An electron in a layer with a magnetic field and Robin walls: local-energy bounds

In effective atomic units, H = −½ d²/dz² + 18(z − 0.5)² acts in the 1D continuum region 0 < z < 1, with ∂ψ/∂z = ½ψ at z = 0 and ∂ψ/∂z = 0 at z = 1. A magnetic field B = 6 lies in the plane of the walls, and the momentum along them centres its parabola at z = 0.5. Bound E, the second level, from both sides.

Bounds, including intermediate ones, are rounded outwards (lower ones down, upper ones up). Gaps and shortfalls come from the printed numbers.

Since 4.5 − 18z + 18z² ≥ 0, and the second level without it is at least 5.419, E ≥ 5.419.

Put z = x and write ψ = f(x). On 0 < x < 1,
  Hf = [−f″ + (9 − 36x + 36x²)f]/2.
The boundary conditions are f′(0) = ½f(0) and f′(1) = 0. Any such f with one simple node and a bounded local energy e = Hf/f is the second eigenfunction of H − e, with eigenvalue 0, so E lies between the extremes of e. The node is put at x = 1/2. For e to stay finite, f needs f″(1/2) = 0.

The simplest choice is f = 16 + 8x − 123x² + 90x³ − 8x⁴ = (1 − 2x)(16 + 40x − 43x² + 4x³). Then e = (390 − 264x − 1251x² + 3024x³ − 1692x⁴ + 144x⁵)/(32 + 80x − 86x² + 8x³), which is least near x = 0.52 and greatest at x = 0, so 4.30 ≤ E ≤ 12.1875.

Degree 6 allows:
  f = (1 − 2x)(2 + 5x − x² − 5x³ − 3x⁴ + 4x⁵) = 2 + x − 11x² − 3x³ + 7x⁴ + 10x⁵ − 8x⁶,
  f′ = 1 − 22x − 9x² + 28x³ + 50x⁴ − 48x⁵,
  f″ = −22 − 18x + 84x² + 200x³ − 240x⁴,
  2·Hf = 40 − 45x − 147x² + 205x³ + 15x⁴ − 270x⁵ − 180x⁶ + 648x⁷ − 288x⁸,
  e = (40 + 35x − 77x² + 51x³ + 117x⁴ − 36x⁵ − 252x⁶ + 144x⁷)/(4 + 10x − 2x² − 10x³ − 6x⁴ + 8x⁵).
Expand both polynomials in x^j(1 − x)^(7 − j):
j | numerator | denominator | ratio
0 | 40 | 4 | 10.00
1 | 315 | 38 | 8.29
2 | 973 | 142 | 6.85
3 | 1591 | 270 | 5.89
4 | 1651 | 274 | 6.03
5 | 1216 | 144 | 8.44
6 | 336 | 36 | 9.33
7 | 22 | 4 | 5.50
The denominators are positive, so f has no other zero and e is a weighted mean of the ratios. Rows 7 and 0 prove 5.50 ≤ E ≤ 10.00.

The next level is Δ ≈ 14.3 higher. Polynomials that share a numerical solution's node, near x = 0.5185, are fitted to flatten e about its energy. Checked exactly, they give:
degree | lower | upper | gap/Δ | seconds
6 | 7.04 | 8.05 | 0.071 | 0.01
8 | 7.713 | 7.797 | 0.0059 | 0.02
10 | 7.7549 | 7.7597 | 3.4e-4 | 0.03
12 | 7.75724 | 7.75746 | 1.5e-5 | 0.04
15 | 7.75735167 | 7.75735198 | 2.2e-8 | 0.06

At E ≈ 7.757 the eigenfunction's series begins 1 + 0.5x − 3.26x² − 6.54x³ + 3.27x⁴ + 8.89x⁵, and f/2 begins 1 + 0.5x − 5.5x² − 1.5x³ + 3.5x⁴ + 5x⁵. The printed f of degree 6 has ⟨z⟩ ≈ 0.4956, against 0.4914 for the eigenfunction (both uncertified). Its bounds are 0.31 Δ apart, while its mean energy is only 0.0011 Δ above E (from unrounded values). With the node held at 1/2, the fit of degree 15 gives only 7.1 ≤ E ≤ 8.4, a gap of 0.091 Δ. The comparison bound falls short of the best upper bound by 0.16 Δ (potential's minimum).

Local-energy bounds on the same level with ∂ψ/∂z = −σψ at z = 1:
σ | lower | upper
0 | 7.757 | 7.758
1 | 8.599 | 8.600
10 | 11.558 | 11.559
∞ (ψ = 0) | 13.196 | 13.197